Raising a lower bound one three-body moment at a time: 6 electrons in 5 orbitals of ethylene beside the allyl anion, 2.40 Å apart

Ethylene beside the allyl anion, stacked in parallel 2.40 Å apart (atoms 1 to 6 are the first one's). Bond lengths in Å: C1–C2 1.32; C8–C9 1.37. We keep 6 electrons in 5 localized RHF/6-31G orbitals, and freeze the other 34. Filled in the mean field: 1 = σ(C1–C2), 2 = π(C1–C2), 3 = π(C8–C9). Empty: 4 = π*(C1–C2), 5 = σ*(C1–C2).

Let a_p and b_p remove an up and a down electron from orbital p, and E_pq = a_p†a_q + b_p†b_q. Then H = Σ h_pq E_pq + ½ Σ (pq|rs) (E_pq E_rs − δ_qr E_ps) is defined by these rounded integrals, with h_pq = h_qp and (pq|rs) = (qp|rs) = (rs|pq). Any others are set to zero. That can drop small repulsion integrals, apart from their mean field, which we add to h. With that and the rounding, this H is only a model of the active space. Energies are in millihartree.
h11 = −2839, h22 = −2020, h33 = −1400, h44 = −1682, h55 = −1494, h12 = 50, h13 = −14, h14 = 8, h15 = −21, h23 = 72, h24 = −40, h25 = 6, h34 = 134, h35 = −14, h45 = 33
(11|11) = 760, (11|22) = 519, (11|33) = 217, (11|44) = 494, (11|55) = 679, (22|22) = 459, (22|33) = 215, (22|44) = 446, (22|55) = 500, (33|33) = 445, (33|44) = 235, (33|55) = 213, (44|44) = 457, (44|55) = 498, (55|55) = 659
(12|12) = 65, (14|14) = 23, (15|15) = 143, (23|23) = 8, (24|24) = 129, (25|25) = 28, (34|34) = 26, (45|45) = 39
(11|12) = −5, (11|13) = −6, (11|34) = −58, (11|35) = 4, (22|23) = −2, (22|34) = −51, (22|35) = 2, (22|45) = 3, (33|12) = −22, (33|14) = −4, (33|15) = 11, (33|23) = −9, (33|24) = 20, (33|25) = −3, (33|34) = 52, (33|35) = 2, (33|45) = −12, (44|12) = −5, (44|13) = −2, (44|34) = −46, (44|35) = 3, (55|12) = −4, (55|13) = −6, (55|34) = −59, (55|35) = 3, (55|45) = 2
(12|23) = 4, (12|34) = −2, (12|35) = −8, (12|45) = 46, (13|14) = −4, (13|25) = −4, (14|25) = 25, (15|23) = −21, (15|24) = 104, (15|25) = −2, (15|34) = 4, (15|35) = −3, (23|24) = −28, (23|45) = 2, (24|34) = 6, (24|35) = −2, (35|45) = −7

E₀ is the lowest energy of this finite-basis H for N↑ = 3 up and N↓ = 3 down electrons. Write u_p = a_p†a_p and d_p = b_p†b_p for the occupations. ⟨H⟩ is linear in the moments, the expectation values of normal-ordered products, which make up the reduced density matrices (RDMs). As H is real, we can take the state to be real, so that a product and its adjoint have the same moment. We also average every state over exchanging up and down, so that ⟨d1⟩ = ⟨u1⟩ and so on. Minimizing ⟨H⟩ over all values of the moments that meet a chosen set of necessary conditions is a semidefinite program, and gives a lower bound (the variational 2-RDM method, or bootstrap).

The N-representability conditions that we impose are:
- Sum rules: ⟨(N↑ − 3)X⟩ = ⟨(N↓ − 3)X⟩ = 0, where X is 1, a_p†a_q or b_p†b_q.
- Products of occupations have the moments of some probability distribution over determinants. Any other moment has the box bounds ±0.5.
- The square O†O has ⟨O†O⟩ ≥ 0 for every real combination O of the operators in a chosen basis, so that their moment matrix ⟨A†B⟩ is positive semidefinite. It has a block for each way of changing N↑ and N↓, up to exchanging them: a†a (with b†b and 1), a†b, aa, ba, a†a†, a†b†, a and a†. Complete blocks give the P (pair), Q (hole pair) and G (particle–hole) conditions.

This H is small enough to diagonalize, so we do that first. To make a trial state, we take the main kets of the exact lowest state, and optimize and round their amplitudes. This trial state, which we don't normalize, gives an upper bound. In its kets, pq creates the singlet pair a_p†b_q† + a_q†b_p†, and pp creates a_p†b_p†.
ψ = 100|11 22 33⟩ − 17|11 33 44⟩ − 5|22 33 55⟩ − 3|15 24 33⟩ − 2|11 22 44⟩ + 2|11 23 44⟩ + 2|12 33 45⟩ + |33 44 55⟩
Its energy is U ≈ −7241.345, and its correlation energy, counted from its first ket, is 45. The orbitals hold 1.99, 1.94, 2.00, 0.07 and 0.01 electrons, each rounded separately. By the gap we mean U minus the lower bound, and by a gain or loss a rise or fall of the lower bound.

Let T be a product that moves one or two electrons, and let Π project on a pattern of occupations of some spin orbitals that T leaves alone, its spectators. The Cauchy–Schwarz inequality gives |⟨ΠT⟩| ≤ √(⟨ΠT†T⟩⟨ΠTT†⟩), which is the condition from a 2×2 moment matrix. For T = a1†a2, say, T†T = u2(1 − u1) and TT† = u1(1 − u2). So the right side has the probabilities of the determinants that ΠT acts on and leads to, and our distribution gives both. With one spectator for a T that moves two electrons, or two for a T that moves one, the left sides for all the patterns share a single new three-body moment z: the average of T times the spectators' occupations. Each confines z to an interval, and if the intervals don't meet, the minimizer is ruled out.

We start with these operators in the basis:
Complete blocks: a†a†, a†b†
The bound is then −7387.8.

At each step we add one three-body moment with its inequalities. A candidate's conflict is the highest lower end of its intervals minus the lowest upper end, which is never positive in a true state. We work it out for every new moment whose patterns can all occur. Where it is positive, we shortlist the moments with the largest conflicts, the best by a cheap score that uses ψ, and a few at random. We try each candidate by solving again, and keep the best. Those that we show or work through are picked afterwards: the winner, and a random sample of the others. Choices are made before rounding, and ties or very near ties are broken arbitrarily. Gains, losses and computed bounds follow from the rounded gaps, so a very small gain or loss shows as zero. Moments, matrix entries, weights and other diagnostics are each rounded from unrounded values, so they can disagree in the last digits, or show as zero when small. Numbers are computed in floating point unless they are called proved. Proved bounds are rounded outwards, and the windows between them come from the printed numbers, as do percentages. By the minimizer we mean the optimal moments, taken near their analytic centre if they aren't unique.

Step 1. The gap is 146.5. We try 20 candidates, and show 8.
The off-diagonal moments that lower the minimizer's energy most, relative to ψ, are ⟨a1†b2†b4a5⟩ = −0.17 (−0.05 in ψ; coefficient 416 in ⟨H⟩, counting every term with this moment), ⟨a1†a2†a5a4⟩ = 0.17 (0.03 in ψ; coefficient −316 in ⟨H⟩), ⟨a4†b5†b4a5⟩ = −0.5 (0.00 in ψ; coefficient 78 in ⟨H⟩) and ⟨a4†b4†b5a5⟩ = −0.5 (0.00 in ψ; coefficient 78 in ⟨H⟩).
The minimizer's likeliest determinants, leaving out mirror images, have these probabilities (and in ψ): u1u2u3d1d2d3 0.96 (0.96), u3u4u5d3d4d5 0.031 (0.0001), u1u3u4d1d3d4 0.0029 (0.028), u1u2u3d1d2d4 0.0017 (0.0000).
(a) Take T = a3†a4 and z = ⟨u5d5T⟩. The minimizer has ⟨T⟩ = 0.03595 (0.00 in ψ; coefficient 536 in ⟨H⟩), ⟨u5T⟩ = 0.00008 (0.00000 in ψ; coefficient −208 in ⟨H⟩) and ⟨d5T⟩ = 0.00192 (0.0000 in ψ; coefficient −236 in ⟨H⟩).
For u5 = 1 and d5 = 1, |z| ≤ √(0.00020 × 0.000017) = 0.00006.
For u5 = 1 and d5 = 0, |⟨u5T⟩ − z| ≤ √(0.000000000007 × 0.000050) = 0.00000, so 0.00008 ≤ z ≤ 0.00008.
For u5 = 0 and d5 = 1, |⟨d5T⟩ − z| ≤ √(0.000050 × 0) = 0.00000, so 0.00192 ≤ z ≤ 0.00192.
For u5 = 0 and d5 = 0, |⟨T⟩ − ⟨u5T⟩ − ⟨d5T⟩ + z| ≤ √(0.002009 × 0.9634) = 0.04399, so −0.07794 ≤ z ≤ 0.01004.
The conflict is 0.00186, and adding z gains 0.0.
(b) Take T = a4†a5 and z = ⟨d1d4T⟩. The minimizer has ⟨T⟩ = 0.00 (0.00000 in ψ; coefficient 132 in ⟨H⟩), ⟨d1T⟩ = 0.00 (0.00000 in ψ; coefficient 0 in ⟨H⟩) and ⟨d4T⟩ = 0.41 (0.00 in ψ; coefficient 0 in ⟨H⟩).
For d1 = 1 and d4 = 1, |z| ≤ √(0.000050 × 0.0033) = 0.00.
For d1 = 1 and d4 = 0, |⟨d1T⟩ − z| ≤ √(0 × 0.0018) = 0.00, so 0.00 ≤ z ≤ 0.00.
For d1 = 0 and d4 = 1, |⟨d4T⟩ − z| ≤ √(0.00010 × 0) = 0.00, so 0.41 ≤ z ≤ 0.41.
For d1 = 0 and d4 = 0, |⟨T⟩ − ⟨d1T⟩ − ⟨d4T⟩ + z| ≤ √(0 × 0.000050) = 0.00, so 0.41 ≤ z ≤ 0.41.
The conflict is 0.41, and adding z gains 3.4.
Other candidates:
T | spectators | conflict | gain
a4†a5 | u1, d4 | 0.41 | 3.4
a4†a5 | u2, d5 | 0.41 | 3.4
a4†a5 | u3, d4 | 0.41 | 3.4
a1†b2†b4a5 | u4 | 0.16 | 23.3
a4†b4†b5a5 | u1 | 0.50 | 32.6
a4†b4†b5a5 | u3 | 0.50 | 32.6
We keep T = a4†b4†b5a5 with spectator u1.

Step 2. The gap is 113.9. We try 15 candidates, and show 10.
(a) Take T = a4†a5 and z = ⟨d2d4T⟩. The minimizer has ⟨T⟩ = 0.00 (0.00000 in ψ; coefficient 132 in ⟨H⟩), ⟨d2T⟩ = 0.00 (0.00000 in ψ; coefficient 12 in ⟨H⟩) and ⟨d4T⟩ = 0.33 (0.00 in ψ; coefficient 0 in ⟨H⟩).
For d2 = 1 and d4 = 1, |z| ≤ √(0.000009 × 0.00066) = 0.00.
For d2 = 1 and d4 = 0, |⟨d2T⟩ − z| ≤ √(0.00015 × 0.0013) = 0.00, so 0.00 ≤ z ≤ 0.00.
For d2 = 0 and d4 = 1, |⟨d4T⟩ − z| ≤ √(0.000030 × 0.0052) = 0.00, so 0.33 ≤ z ≤ 0.33.
For d2 = 0 and d4 = 0, |⟨T⟩ − ⟨d2T⟩ − ⟨d4T⟩ + z| ≤ √(0 × 0) = 0.00, so 0.33 ≤ z ≤ 0.33.
The conflict is 0.33, and adding z gains 2.7.
(b) Take T = a4†b5†b4a5 and z = ⟨u1T⟩. The minimizer has ⟨T⟩ = −0.50 (0.00 in ψ; coefficient 78 in ⟨H⟩).
For u1 = 1, |z| ≤ √(0.000009 × 0) = 0.00.
For u1 = 0, |⟨T⟩ − z| ≤ √(0 × 0.000009) = 0.00, so −0.50 ≤ z ≤ −0.50.
The conflict is 0.50, and adding z gains 30.6.
Other candidates:
T | spectators | conflict | gain
a4†a5 | u1, d5 | 0.33 | 2.7
a4†a5 | u2, d4 | 0.33 | 2.7
a4†a5 | d1, d5 | 0.33 | 2.8
a4†a5 | d3, d5 | 0.33 | 2.7
a4†a5 | d4, d5 | 0.67 | 2.7
a1†b2†b3a4 | d1 | 0.0042 | 0.1
a2†b5†b4a5 | d2 | 0.059 | 0.2
a4†b5†b4a5 | u2 | 0.50 | 30.6
We keep T = a4†b5†b4a5 with spectator u1.

Step 3. The gap is 83.3. We try 15 candidates, and show 11.
Off the diagonal, the energy is lowered most by ⟨a1†b2†b4a5⟩ = −0.18 (−0.05 in ψ; coefficient 416 in ⟨H⟩), ⟨a1†a2†a5a4⟩ = 0.18 (0.03 in ψ; coefficient −316 in ⟨H⟩), ⟨a1†b1†b5a5⟩ = −0.18 (−0.05 in ψ; coefficient 286 in ⟨H⟩) and ⟨a2†b2†b4a4⟩ = −0.188 (−0.164 in ψ; coefficient 258 in ⟨H⟩).
(a) Take T = a4†a5 and z = ⟨d1d5T⟩. The minimizer has ⟨T⟩ = 0.00 (0.00000 in ψ; coefficient 132 in ⟨H⟩), ⟨d1T⟩ = 0.00 (0.00000 in ψ; coefficient 0 in ⟨H⟩) and ⟨d5T⟩ = −0.48 (0.00 in ψ; coefficient 8 in ⟨H⟩).
For d1 = 1 and d5 = 1, |z| ≤ √(0.000058 × 0.00011) = 0.00.
For d1 = 1 and d5 = 0, |⟨d1T⟩ − z| ≤ √(0.000030 × 0.0056) = 0.00, so 0.00 ≤ z ≤ 0.00.
For d1 = 0 and d5 = 1, |⟨d5T⟩ − z| ≤ √(0.000033 × 0.000030) = 0.00, so −0.48 ≤ z ≤ −0.48.
For d1 = 0 and d5 = 0, |⟨T⟩ − ⟨d1T⟩ − ⟨d5T⟩ + z| ≤ √(0.00011 × 0.000021) = 0.00, so −0.48 ≤ z ≤ −0.48.
The conflict is 0.48, and adding z gains 3.9.
(b) Take T = a1†b1†b5a4 and z = ⟨d4T⟩. The minimizer has ⟨T⟩ = 0.082 (0.00 in ψ; coefficient 0 in ⟨H⟩).
For d4 = 1, |z| ≤ √(0.034 × 0.0011) = 0.006.
For d4 = 0, |⟨T⟩ − z| ≤ √(0 × 0.96) = 0.000, so 0.082 ≤ z ≤ 0.082.
The conflict is 0.076, and adding z gains 2.5.
Other candidates:
T | spectators | conflict | gain
a4†a5 | u1, d4 | 0.48 | 3.9
a4†a5 | u1, d5 | 0.48 | 3.9
a4†a5 | u3, d4 | 0.48 | 3.9
a4†a5 | d2, d4 | 0.48 | 3.9
a4†a5 | d2, d5 | 0.48 | 3.9
a4†a5 | d3, d4 | 0.48 | 3.9
a4†a5 | d3, d5 | 0.48 | 3.9
a1†b4†b5a3 | d3 | 0.00020 | 0.0
a2†b4†b5a5 | u4 | 0.00073 | 0.0
We keep T = a4†a5 with spectators d1 and d5.

Step 4. The gap is 79.4. We try 15 candidates, and show 8.
The minimizer's likeliest determinants, leaving out mirror images, have these probabilities (and in ψ): u1u2u3d1d2d3 0.96 (0.96), u3u4u5d3d4d5 0.033 (0.0001), u1u3u4d1d3d4 0.0037 (0.028), u1u2u3d1d2d4 0.0016 (0.0000), u1u2u4d1d3d4 0.0003 (0.0004), u1u2u4d1d2d4 0.0003 (0.0004).
(a) Take T = a1†a2†a5a4 and z = ⟨d4T⟩. The minimizer has ⟨T⟩ = 0.180 (0.03 in ψ; coefficient −316 in ⟨H⟩).
For d4 = 1, |z| ≤ √(0.034 × 0.0017) = 0.008.
For d4 = 0, |⟨T⟩ − z| ≤ √(0 × 0.96) = 0.000, so 0.180 ≤ z ≤ 0.180.
The conflict is 0.172, and adding z gains 25.1.
(b) Take T = a1†a2†a5a4 and z = ⟨d5T⟩. The minimizer has ⟨T⟩ = 0.180 (0.03 in ψ; coefficient −316 in ⟨H⟩).
For d5 = 1, |z| ≤ √(0.034 × 0) = 0.000.
For d5 = 0, |⟨T⟩ − z| ≤ √(0 × 0.96) = 0.000, so 0.180 ≤ z ≤ 0.180.
The conflict is 0.180, and adding z gains 19.4.
Other candidates:
T | spectators | conflict | gain
a2†a4 | d1, d4 | 0.016 | 0.1
a1†b1†b5a5 | u4 | 0.16 | 23.6
a1†b2†b4a5 | u4 | 0.17 | 24.3
a1†b2†b4a5 | d1 | 0.17 | 20.7
a2†b2†b4a4 | u1 | 0.13 | 12.6
a1†b4†b3a5 | d1 | 0.00040 | 0.0
We keep T = a1†a2†a5a4 with spectator d4.

Step 5. The gap is 54.3. We try 21 candidates, and show 10.
Off the diagonal, the energy is lowered most by ⟨a1†b2†b4a5⟩ = −0.12 (−0.05 in ψ; coefficient 416 in ⟨H⟩), ⟨a1†b1†b5a5⟩ = −0.14 (−0.05 in ψ; coefficient 286 in ⟨H⟩), ⟨a1†a2†a5a4⟩ = 0.11 (0.03 in ψ; coefficient −316 in ⟨H⟩) and ⟨a1†b4†b2a5⟩ = −0.021 (0.006 in ψ; coefficient 416 in ⟨H⟩).
(a) Take T = a1†b2†b4a5 and z = ⟨d5T⟩. The minimizer has ⟨T⟩ = −0.121 (−0.05 in ψ; coefficient 416 in ⟨H⟩).
For d5 = 1, |z| ≤ √(0.012 × 0.000074) = 0.001.
For d5 = 0, |⟨T⟩ − z| ≤ √(0.000070 × 0.93) = 0.008, so −0.129 ≤ z ≤ −0.113.
The conflict is 0.112, and adding z gains 13.8.
(b) Take T = a2†b5†b4a5 and z = ⟨d3T⟩. The minimizer has ⟨T⟩ = 0.118 (0.00 in ψ; coefficient 0 in ⟨H⟩).
For d3 = 1, |z| ≤ √(0.00018 × 0) = 0.000.
For d3 = 0, |⟨T⟩ − z| ≤ √(0 × 0) = 0.000, so 0.118 ≤ z ≤ 0.118.
The conflict is 0.118, and adding z gains 0.4.
Other candidates:
T | spectators | conflict | gain
a1†a2 | d2, d5 | 0.00072 | 0.0
a1†a2†a5a4 | d5 | 0.11 | 6.0
a3†a4 | u1, d5 | 0.042 | 1.0
a3†a4 | u2, d5 | 0.041 | 1.0
a3†a4 | d1, d5 | 0.041 | 1.0
a3†a4 | d4, d5 | 0.081 | 1.0
a2†b5†b4a5 | u3 | 0.12 | 0.4
a2†b5†b4a5 | u4 | 0.12 | 0.4
We keep T = a1†b2†b4a5 with spectator d5.

Step 6. The gap is 40.5. We try 21 candidates, and show 7.
(a) Take T = a3†a4 and z = ⟨d3d5T⟩. The minimizer has ⟨T⟩ = 0.008 (0.000 in ψ; coefficient 536 in ⟨H⟩), ⟨d3T⟩ = 0.008 (0.000 in ψ; coefficient 208 in ⟨H⟩) and ⟨d5T⟩ = 0.044 (0.00 in ψ; coefficient −236 in ⟨H⟩).
For d3 = 1 and d5 = 1, |z| ≤ √(0 × 0.0074) = 0.000.
For d3 = 1 and d5 = 0, |⟨d3T⟩ − z| ≤ √(0.00508 × 0.93) = 0.069, so −0.061 ≤ z ≤ 0.077.
For d3 = 0 and d5 = 1, |⟨d5T⟩ − z| ≤ √(0 × 0) = 0.000, so 0.044 ≤ z ≤ 0.044.
For d3 = 0 and d5 = 0, |⟨T⟩ − ⟨d3T⟩ − ⟨d5T⟩ + z| ≤ √(0.00030 × 0.0045) = 0.001, so 0.043 ≤ z ≤ 0.045.
The conflict is 0.044, and adding z gains 1.0.
(b) Take T = a2†b5†b4a5 and z = ⟨d2T⟩. The minimizer has ⟨T⟩ = 0.158 (0.00 in ψ; coefficient 0 in ⟨H⟩).
For d2 = 1, |z| ≤ √(0 × 0.000043) = 0.000.
For d2 = 0, |⟨T⟩ − z| ≤ √(0.0047 × 0) = 0.000, so 0.158 ≤ z ≤ 0.158.
The conflict is 0.158, and adding z gains 0.4.
Other candidates:
T | spectators | conflict | gain
a3†a4 | u1, d5 | 0.044 | 1.0
a3†a4 | u2, d5 | 0.044 | 1.0
a3†a4 | u5, d4 | 0.043 | 1.0
a3†a4 | d1, d4 | 0.042 | 0.9
a2†b5†b4a5 | u4 | 0.16 | 0.4
We keep T = a3†a4 with spectators d3 and d5.

Step 7. The gap is 39.5. We try 19 candidates, and show 11.
Off the diagonal, the energy is lowered most by ⟨a1†b1†b5a5⟩ = −0.11 (−0.05 in ψ; coefficient 286 in ⟨H⟩), ⟨a1†a2†a5a4⟩ = 0.08 (0.03 in ψ; coefficient −316 in ⟨H⟩), ⟨a1†b2†b4a5⟩ = −0.09 (−0.05 in ψ; coefficient 416 in ⟨H⟩) and ⟨a2†a4⟩ = 0.07 (0.00 in ψ; coefficient −160 in ⟨H⟩).
The minimizer's likeliest determinants, leaving out mirror images, have these probabilities (and in ψ): u1u2u3d1d2d3 0.93 (0.96), u1u3u4d1d3d4 0.037 (0.028), u2u3u5d3d4d5 0.0063 (0.0000), u1u3u4d3d4d5 0.0039 (0.0000), u1u3u4d2d3d5 0.0029 (0.0024), u1u2u3d1d2d4 0.0026 (0.0000), u1u2u3d3d4d5 0.0008 (0.0009).
(a) Take T = a1†b2†b5a4 and z = ⟨u5T⟩. The minimizer has ⟨T⟩ = −0.071 (−0.02 in ψ; coefficient 100 in ⟨H⟩).
For u5 = 1, |z| ≤ √(0 × 0.000051) = 0.000.
For u5 = 0, |⟨T⟩ − z| ≤ √(0 × 0.93) = 0.000, so −0.071 ≤ z ≤ −0.071.
The conflict is 0.071, and adding z gains 3.1.
(b) Take T = a2†b5†b4a4 and z = ⟨u1T⟩. The minimizer has ⟨T⟩ = −0.101 (0.00 in ψ; coefficient 0 in ⟨H⟩).
For u1 = 1, |z| ≤ √(0.037 × 0) = 0.000.
For u1 = 0, |⟨T⟩ − z| ≤ √(0.0039 × 0.00000015) = 0.000, so −0.101 ≤ z ≤ −0.101.
The conflict is 0.101, and adding z gains 0.1.
Other candidates:
T | spectators | conflict | gain
a2†a4 | u1, d5 | 0.062 | 0.2
a2†a4 | d1, d5 | 0.068 | 0.2
a2†a4 | d2, d5 | 0.10 | 0.2
a2†a4 | d4, d5 | 0.12 | 0.2
a1†a2†a5a4 | d5 | 0.016 | 0.2
a1†b2†b5a4 | u2 | 0.071 | 3.0
a1†b2†b5a4 | u3 | 0.071 | 2.3
a2†b5†b4a4 | u5 | 0.10 | 0.1
a2†b5†b4a4 | d2 | 0.10 | 0.1
We keep T = a1†b2†b5a4 with spectator u5.

Step 8. The gap is 36.4. We try 21 candidates, and show 9.
(a) Take T = a2†a4 and z = ⟨u5d5T⟩. The minimizer has ⟨T⟩ = 0.067 (0.00 in ψ; coefficient −160 in ⟨H⟩), ⟨u5T⟩ = 0.004 (0.000 in ψ; coefficient 0 in ⟨H⟩) and ⟨d5T⟩ = −0.061 (0.00 in ψ; coefficient 0 in ⟨H⟩).
For u5 = 1 and d5 = 1, |z| ≤ √(0.0033 × 0.0033) = 0.003.
For u5 = 1 and d5 = 0, |⟨u5T⟩ − z| ≤ √(0.0087 × 0.0027) = 0.005, so −0.001 ≤ z ≤ 0.009.
For u5 = 0 and d5 = 1, |⟨d5T⟩ − z| ≤ √(0.0085 × 0.0035) = 0.005, so −0.066 ≤ z ≤ −0.056.
For u5 = 0 and d5 = 0, |⟨T⟩ − ⟨u5T⟩ − ⟨d5T⟩ + z| ≤ √(0.0344 × 0.926) = 0.178, so −0.302 ≤ z ≤ 0.054.
The conflict is 0.055, and adding z gains 0.1.
(b) Take T = a1†b1†b5a5 and z = ⟨u4T⟩. The minimizer has ⟨T⟩ = −0.103 (−0.05 in ψ; coefficient 286 in ⟨H⟩).
For u4 = 1, |z| ≤ √(0.0033 × 0.038) = 0.011.
For u4 = 0, |⟨T⟩ − z| ≤ √(0.00331 × 0.93) = 0.055, so −0.158 ≤ z ≤ −0.048.
The conflict is 0.037, and adding z gains 3.1.
Other candidates:
T | spectators | conflict | gain
a1†a3 | d3, d4 | 0.0011 | 0.0
a2†a4 | u3, d5 | 0.052 | 0.1
a2†a4 | d4, d5 | 0.11 | 0.1
a1†b4†b3a2 | u3 | 0.0015 | 0.1
a2†b5†b4a4 | u1 | 0.13 | 0.1
a2†b5†b4a4 | d2 | 0.13 | 0.1
a2†b5†b4a4 | d3 | 0.13 | 0.1
We keep T = a1†b1†b5a5 with spectator u4.

With 8 three-body moments, the bound is −7274.6 and the gap is 33.3. We stop here, because our limited search finds no candidate that gains much, though a wider one might. This is what each of the earlier moments is now worth:
T | spectators | gain when added | loss if removed now
a4†b4†b5a5 | u1 | 32.6 | 32.0
a4†b5†b4a5 | u1 | 30.6 | 36.6
a4†a5 | d1, d5 | 3.9 | 3.8
a1†a2†a5a4 | d4 | 25.1 | 20.0
a1†b2†b4a5 | d5 | 13.8 | 14.8
a3†a4 | d3, d5 | 1.0 | 1.2
a1†b2†b5a4 | u5 | 3.1 | 2.3
For comparison, complete P, Q and G conditions with our distribution over determinants but none of these inequalities would leave a gap of 2.020. Adding the T1 and T2 conditions as well, ⟨O†O + OO†⟩ ≥ 0 for every cubic O, would leave 0.878.

The sum-of-squares certificate for the conditions that we chose, rounded to rational numbers and verified in exact arithmetic, proves E₀ ≥ −7274.7.

With the trial state, we have proved −7274.7 ≤ E₀ ≤ −7241.3, a window of 33.4, or 74% of ψ's correlation energy. Our earlier diagonalization gave E₀ ≈ −7242.2, so the lower bound is off by 32.5 and the upper by 0.9.